Ground-state energy in 24 dimensions of matter with the Riesz repulsion 1/r²⁵

Identical classical particles lie in 24 dimensions at mean density 1, with the pair energy v(r) = 1/r²⁵. Bound e₀, the infimum of the energy per particle e over all periodic configurations, with any cell and any number of particles in it.

Bounds are rounded outwards (lower ones down, upper ones up). Gaps come from the printed bounds, and shares of the slack are rounded so that they add up.

The potential is a mixture of Gaussians, v = ∫ exp(−τr²) dμ with dμ = τ^(23/2) dτ/Γ(25/2). Each is positive and has a positive transform, so it contributes at least the larger of 0 and [(π/τ)¹² − 1]/2. So split v at τ = π into the narrow part s = Γ(25/2, πr²)/(Γ(25/2) r²⁵) and the wide part w, with ŵ(k) = ∫₀^π (π/τ)¹² exp(−π²k²/τ) dμ. Poisson summation gives
e = b + ½ Σ n s(r) + ½ Σ m ŵ(k),
where n is the mean number of partners at distance r, m ≥ 0 is the Bragg intensity at |k| > 0 (1 for each reciprocal vector of a lattice), and transforms use exp(−2πik·x). Both sums are nonnegative, as in Onsager's argument, so e₀ ≥ b = [ŵ(0) − w(0)]/2 ≈ (0.02394306 − 0.000957722)/2, which rounds down to 0.01149266.

Crystals, with both sums taken over all shells and their tails bounded:
crystal | first two r (n) | ½ Σ n s | first two k (m) | ½ Σ m ŵ | e, at most
Leech | 2 (196560), 2.449 (1.68×10⁷) | 0.00141243 | 2 (196560), 2.449 (1.68×10⁷) | 0.00032703 | 0.0132322
D₂₄⁺ | 1.414 (1104), 2 (170064) | 0.0947540 | 1.414 (1104), 2 (170064) | 0.0019070 | 0.1081537
D₂₄ | 1.374 (1104), 1.943 (170064) | 0.1966782 | 1.029 (48), 1.456 (1104) | 0.0038576 | 0.2120285
D₂₄* | 1.029 (48), 1.456 (1104) | 11.7060813 | 1.374 (1104), 1.943 (170064) | 0.0030124 | 11.7205864
ℤ²⁴ | 1 (48), 1.414 (1104) | 24.1007269 | 1 (48), 1.414 (1104) | 0.0055172 | 24.1177368

The sums can't both be small. For any radial Schwartz function g, Σ n g(r) − Σ m ĝ(k) = ĝ(0) − g(0), so g ≤ s and ĝ ≥ −ŵ give Cohn and Kumar's bound e₀ ≥ b + [ĝ(0) − g(0)]/2. One shell, the same in r and k, satisfies this identity for every cubic in x = πr² times e⁻ˣ if x² − 21x + 91 = 0 and n = m = eˣ/((1/6)x − 1). The larger root is x = 14.89, so r = 2.1769 and n = 1972000. A cubic can thus gain at most (1972000/2)(8.339×10⁻¹⁰ + 2.514×10⁻¹⁰), which rounds up to 0.00108. With x = πr² and y = πk², the transform takes x, x², x³ times e⁻ˣ to 12 − y, 156 − 26y + y², 2184 − 546y + 42y² − y³ times e⁻ʸ. So
g = (0.00013 + (1.69×10⁻⁵)x + (5.87×10⁻⁵)x² − (3.33×10⁻⁶)x³) e⁻ˣ has
ĝ = (0.00221728 + 0.00027508y − (8.116×10⁻⁵)y² + (3.33×10⁻⁶)y³) e⁻ʸ.
Interval arithmetic proves both inequalities for this pair, which gains 0.00104364: e₀ ≥ 0.01253.

Optimized polynomials, verified in the same way. Gaps are relative to the upper bound. The shells (uncertified) are the first with a weight over 0.001 in the relaxed optimum, the cheapest n, m ≥ 0 that obey Poisson's formula to that degree. No configuration need have them.
degree | r (n) | k (m) | lower bound | gap | seconds
3 | 2.177 (1.97×10⁶) | 2.177 (1.97×10⁶) | 0.012562 | 5.1% | 0.06
7 | 2.073 (5.25×10⁵), 2.66 (1.70×10⁸) | 2.073 (5.25×10⁵), 2.66 (1.70×10⁸) | 0.012943 | 2.2% | 0.09
11 | 2.032 (3.07×10⁵), 2.543 (4.85×10⁷) | 2.033 (3.07×10⁵), 2.543 (4.85×10⁷) | 0.013102 | 0.98% | 0.1
19 | 2.007 (216714), 2.471 (2.15×10⁷) | 2.007 (216714), 2.471 (2.15×10⁷) | 0.0132025 | 0.22% | 0.2
Degree 31 gave no better verified bound. So 0.0132025 ≤ e₀ ≤ 0.0132322. Cohn, Kumar, Miller, Radchenko and Viazovska proved the Leech lattice optimal for every Gaussian, so it is the true ground state here.

On the Leech crystal, the slack n (s − g)/2 or m (ŵ + ĝ)/2 of the last g is shared as 2.5% at r = 2, 5.0% at r = 2.449, 10.1% at r = 2.828, 1.3% at k = 2, 3.9% at k = 2.449, 8.9% at k = 2.828 and 68.3% farther out.

With the g of degree 19, Σ n (s − g) is at most twice the gap of 2.97×10⁻⁵ in any configuration at least as good as the best crystal here. For r ≤ 1.6, s − g ≥ 5.4×10⁻⁶, so a particle averages at most 11 partners there, where an ideal gas has 153. For r ≤ 1.8, s − g ≥ 1×10⁻⁷, so a particle averages at most 594 partners there, where an ideal gas has 2600.